An atom without the Pauli principle: 30 bosons around a charge 45

In atomic units and in the continuum, 30 bosons of unit mass around a fixed charge 45 have H = Σ (pᵢ²/2 − 45/rᵢ) + Σ 1/rᵢⱼ, with 435 pairs. Bound the lowest energy E.

Final and intermediate bounds are rounded outwards (lower ones down, upper ones up), with their coefficients rounded in the safe direction. Gaps and percentages come from the printed numbers.

1. No repulsion. All 30 can be in 1s, so E ≥ −30·45²/2 ≥ −30380.

2. Pair projections. Let Pᵢ project particle i on e^(−45r), outside which its energy is at least −2025/8. Two particles in e^(−45r) have ⟨r₁₂⟩ = 7/144, so by Cauchy–Schwarz 1/rᵢⱼ ≥ (144/7)PᵢPⱼ. With n = Σ Pᵢ,
H ≥ −30375/4 − 6075n/8 + (72/7)n(n − 1).
Raising n lowers this while n < 4725/128, so the worst n is 30: E ≥ −30375/4 − 91125/4 + 62640/7 = −149985/7 ≥ −21430.

3. Hulthén screening. With v = δ/(e^(δr) − 1), 30 bosons in the potential −45v have at least S = −15(45 − δ/2)² = −30375 + 675δ − 15δ²/4. A cloud with potential Q(1/r − v) turns p²/2 − 45/r into Q/45 of the screened operator plus 1 − Q/45 of the bare one, and each is filled separately. The kernel w = 1/r − v has a positive Fourier transform (Mathieu's inequality), and w(0) = δ/2. So the w-energy of 30 unit charges and a central −Q, self-energies included, isn't negative: Σ 1/rᵢⱼ ≥ QΣ w(rᵢ) − (30 + Q²)δ/4. Here and below, the rows show the best Q from a scan of integers, and a few others.
Q = 15: E ≥ (1/3)S − (2/3)·30380 − (30/4 + 225/4)δ ≥ −30380 + 161.2δ − 1.25δ², at least −25190 for δ = 64.
Q = 20: E ≥ (4/9)S − (5/9)·30380 − (30/4 + 400/4)δ ≥ −30380 + 192.5δ − 1.667δ², at least −24830 for δ = 58.
Q = 30: E ≥ (2/3)S − (1/3)·30380 − (30/4 + 900/4)δ ≥ −30380 + 217.5δ − 2.5δ², at least −25650 for δ = 44.

4. Onsager's inequality with a fitted potential. The kernel (1 − e^(−μr))/r < 1/r is positive definite, and completing its square about a potential u(r)/r with u(0) = 0 gives Σ 1/rᵢⱼ ≥ Σ u(rᵢ)/rᵢ − ½∫(u′² + u″²/μ²)dr − 15μ. Choose a positive orbital φ with the cusp 45, and read off the Φ = u/r that makes it the ground state of p²/2 − 45/r + Φ. The rows are at and near φ's optimized power.
For φ = y^0.5·e^(−31.5r) with y = 1/(1 + 27r), the level is −496.125 and Φ = 789.75y + 273.375y². Then u′ = 516.375y² + 546.75y³, u″ = −27(1032.75y³ + 1640.25y⁴) and dr = −dy/(27y²), so
∫u′² = (516.375²/3 + 516.375·273.375 + 0.8·273.375²)/27 ≤ 10740, ∫u″² = 27·(0.8·516.375² + 4·516.375·273.375 + 36·273.375²/7) ≤ 31390000,
and μ = 130 gives E ≥ −30·496.125 − 10740/2 − 31390000/(2·130²) − 1950 ≥ −23140.
For φ = y·e^(−28r) with y = 1/(1 + 17r), the level is −392 and Φ = 765y + 289y². Then u′ = 476y² + 578y³, u″ = −17(952y³ + 1734y⁴) and dr = −dy/(17y²), so
∫u′² = (476²/3 + 476·289 + 0.8·289²)/17 ≤ 16470, ∫u″² = 17·(0.8·476² + 4·476·289 + 36·289²/7) ≤ 19740000,
and μ = 100 gives E ≥ −30·392 − 16470/2 − 19740000/(2·100²) − 1500 ≥ −22490.
For φ = y²·e^(−23r) with y = 1/(1 + 11r), the level is −264.5 and Φ = 748y + 363y². Then u′ = 385y² + 726y³, u″ = −11(770y³ + 2178y⁴) and dr = −dy/(11y²), so
∫u′² = (385²/3 + 385·363 + 0.8·363²)/11 ≤ 26780, ∫u″² = 11·(0.8·385² + 4·385·363 + 36·363²/7) ≤ 14910000,
and μ = 100 gives E ≥ −30·264.5 − 26780/2 − 14910000/(2·100²) − 1500 ≥ −23580.

5. A trial state. All 30 in e^(−ζr), where ⟨1/r₁₂⟩ = 5ζ/8, have ⟨H⟩ = 15ζ² − 1350ζ + 2175ζ/8. At ζ = 575/16, E ≤ −30·(575/16)²/2 ≤ −19370.

Result: −21430 ≤ E ≤ −19370. Relative to the trial energy's rise above step 1, 11010, the gaps are 18.7% (pair projections), 49.6% (Onsager, Hulthén cloud) and 28.3% (Onsager, fitted orbital). The best product state has −19550 (uncertified), 1880 above the lower bound and 180 below the upper. For the power 1, the terms in μ come to about 2490, or 79.8% of that bound's gap of 3120.

Second case. 30 bosons of unit mass around a fixed charge 60 have H = Σ (pᵢ²/2 − 60/rᵢ) + Σ 1/rᵢⱼ, with 435 pairs.

1. No repulsion. All 30 can be in 1s, so E ≥ −30·60²/2 = −54000.

2. Pair projections. Let Pᵢ project particle i on e^(−60r), outside which its energy is at least −450. Two particles in e^(−60r) have ⟨r₁₂⟩ = 7/192, so by Cauchy–Schwarz 1/rᵢⱼ ≥ (192/7)PᵢPⱼ. With n = Σ Pᵢ,
H ≥ −13500 − 1350n + (96/7)n(n − 1).
Raising n lowers this while n < 1575/32, so the worst n is 30: E ≥ −13500 − 40500 + 83520/7 = −294480/7 ≥ −42070.

3. Hulthén screening. With v = δ/(e^(δr) − 1), 30 bosons in the potential −60v have at least S = −15(60 − δ/2)² = −54000 + 900δ − 15δ²/4.
Q = 15: E ≥ (1/4)S − (3/4)·54000 − (30/4 + 225/4)δ ≥ −54000 + 161.2δ − 0.9375δ², at least −47080 for δ = 86.
Q = 20: E ≥ (1/3)S − (2/3)·54000 − (30/4 + 400/4)δ ≥ −54000 + 192.5δ − 1.25δ², at least −46590 for δ = 77.
Q = 30: E ≥ (1/2)S − (1/2)·54000 − (30/4 + 900/4)δ ≥ −54000 + 217.5δ − 1.875δ², at least −47700 for δ = 58.

4. Onsager's inequality with a fitted potential. The kernel (1 − e^(−μr))/r < 1/r is positive definite, and completing its square about a potential u(r)/r with u(0) = 0 gives Σ 1/rᵢⱼ ≥ Σ u(rᵢ)/rᵢ − ½∫(u′² + u″²/μ²)dr − 15μ.
For φ = y^0.3·e^(−48r) with y = 1/(1 + 40r), the level is −1152 and Φ = 1056y + 312y². Then u′ = 744y² + 624y³, u″ = −40(1488y³ + 1872y⁴) and dr = −dy/(40y²), so
∫u′² = (744²/3 + 744·312 + 0.8·312²)/40 ≤ 12370, ∫u″² = 40·(0.8·744² + 4·744·312 + 36·312²/7) ≤ 74880000,
and μ = 170 gives E ≥ −30·1152 − 12370/2 − 74880000/(2·170²) − 2550 ≥ −44600.
For φ = y^0.65·e^(−43.75r) with y = 1/(1 + 25r), the level is −957.03125 and Φ = 1117.1875y + 335.15625y². Then u′ = 782.03125y² + 670.3125y³, u″ = −25(1564.0625y³ + 2010.9375y⁴) and dr = −dy/(25y²), so
∫u′² = (782.03125²/3 + 782.03125·335.15625 + 0.8·335.15625²)/25 ≤ 22240, ∫u″² = 25·(0.8·782.03125² + 4·782.03125·335.15625 + 36·335.15625²/7) ≤ 52890000,
and μ = 150 gives E ≥ −30·957.03125 − 22240/2 − 52890000/(2·150²) − 2250 ≥ −43260.
For φ = y·e^(−41r) with y = 1/(1 + 19r), the level is −840.5 and Φ = 1140y + 361y². Then u′ = 779y² + 722y³, u″ = −19(1558y³ + 2166y⁴) and dr = −dy/(19y²), so
∫u′² = (779²/3 + 779·361 + 0.8·361²)/19 ≤ 30940, ∫u″² = 19·(0.8·779² + 4·779·361 + 36·361²/7) ≤ 43340000,
and μ = 140 gives E ≥ −30·840.5 − 30940/2 − 43340000/(2·140²) − 2100 ≥ −43900.

5. A trial state. All 30 in e^(−ζr), where ⟨1/r₁₂⟩ = 5ζ/8, have ⟨H⟩ = 15ζ² − 1800ζ + 2175ζ/8. At ζ = 815/16, E ≤ −30·(815/16)²/2 ≤ −38910.

Result: −42070 ≤ E ≤ −38910. Relative to the trial energy's rise above step 1, 15090, the gaps are 20.9% (pair projections), 50.9% (Onsager, Hulthén cloud) and 28.8% (Onsager, fitted orbital). The best product state has −39100 (uncertified). For the power 0.65, the terms in μ come to about 3430, or 78.9% of that bound's gap of 4350.

Third case. 30 bosons of unit mass around a fixed charge 90 have H = Σ (pᵢ²/2 − 90/rᵢ) + Σ 1/rᵢⱼ, with 435 pairs.

1. No repulsion. All 30 can be in 1s, so E ≥ −30·90²/2 = −121500.

2. Pair projections. Let Pᵢ project particle i on e^(−90r), outside which its energy is at least −2025/2. Two particles in e^(−90r) have ⟨r₁₂⟩ = 7/288, so by Cauchy–Schwarz 1/rᵢⱼ ≥ (288/7)PᵢPⱼ. With n = Σ Pᵢ,
H ≥ −30375 − 6075n/2 + (144/7)n(n − 1).
Raising n lowers this while n < 4725/64, so the worst n is 30: E ≥ −30375 − 91125 + 125280/7 = −725220/7 ≥ −103610.

3. Hulthén screening. With v = δ/(e^(δr) − 1), 30 bosons in the potential −90v have at least S = −15(90 − δ/2)² = −121500 + 1350δ − 15δ²/4.
Q = 15: E ≥ (1/6)S − (5/6)·121500 − (30/4 + 225/4)δ ≥ −121500 + 161.2δ − 0.625δ², at least −111110 for δ = 130.
Q = 21: E ≥ (7/30)S − (23/30)·121500 − (30/4 + 441/4)δ ≥ −121500 + 197.2δ − 0.875δ², at least −110400 for δ = 110.
Q = 30: E ≥ (1/3)S − (2/3)·121500 − (30/4 + 900/4)δ ≥ −121500 + 217.5δ − 1.25δ², at least −112040 for δ = 87.

4. Onsager's inequality with a fitted potential. The kernel (1 − e^(−μr))/r < 1/r is positive definite, and completing its square about a potential u(r)/r with u(0) = 0 gives Σ 1/rᵢⱼ ≥ Σ u(rᵢ)/rᵢ − ½∫(u′² + u″²/μ²)dr − 15μ.
For φ = y^0.2·e^(−77.2r) with y = 1/(1 + 64r), the level is −2979.92 and Φ = 1807.36y + 491.52y². Then u′ = 1315.84y² + 983.04y³, u″ = −64(2631.68y³ + 2949.12y⁴) and dr = −dy/(64y²), so
∫u′² = (1315.84²/3 + 1315.84·491.52 + 0.8·491.52²)/64 ≤ 22150, ∫u″² = 64·(0.8·1315.84² + 4·1315.84·491.52 + 36·491.52²/7) ≤ 333800000,
and μ = 300 gives E ≥ −30·2979.92 − 22150/2 − 333800000/(2·300²) − 4500 ≥ −106830.
For φ = y^0.4·e^(−74r) with y = 1/(1 + 40r), the level is −2738 and Φ = 1824y + 448y². Then u′ = 1376y² + 896y³, u″ = −40(2752y³ + 2688y⁴) and dr = −dy/(40y²), so
∫u′² = (1376²/3 + 1376·448 + 0.8·448²)/40 ≤ 35210, ∫u″² = 40·(0.8·1376² + 4·1376·448 + 36·448²/7) ≤ 200600000,
and μ = 240 gives E ≥ −30·2738 − 35210/2 − 200600000/(2·240²) − 3600 ≥ −105090.
For φ = y^0.8·e^(−72.4r) with y = 1/(1 + 22r), the level is −2620.88 and Φ = 1661.44y + 348.48y². Then u′ = 1312.96y² + 696.96y³, u″ = −22(2625.92y³ + 2090.88y⁴) and dr = −dy/(22y²), so
∫u′² = (1312.96²/3 + 1312.96·348.48 + 0.8·348.48²)/22 ≤ 51340, ∫u″² = 22·(0.8·1312.96² + 4·1312.96·348.48 + 36·348.48²/7) ≤ 84350000,
and μ = 200 gives E ≥ −30·2620.88 − 51340/2 − 84350000/(2·200²) − 3000 ≥ −108360.

5. A trial state. All 30 in e^(−ζr), where ⟨1/r₁₂⟩ = 5ζ/8, have ⟨H⟩ = 15ζ² − 2700ζ + 2175ζ/8. At ζ = 1295/16, E ≤ −30·(1295/16)²/2 ≤ −98260.

Result: −103610 ≤ E ≤ −98260. Relative to the trial energy's rise above step 1, 23240, the gaps are 23.0% (pair projections), 52.2% (Onsager, Hulthén cloud) and 29.4% (Onsager, fitted orbital). The best product state has −98440 (uncertified). For the power 0.4, the terms in μ come to about 5340, or 78.2% of that bound's gap of 6830.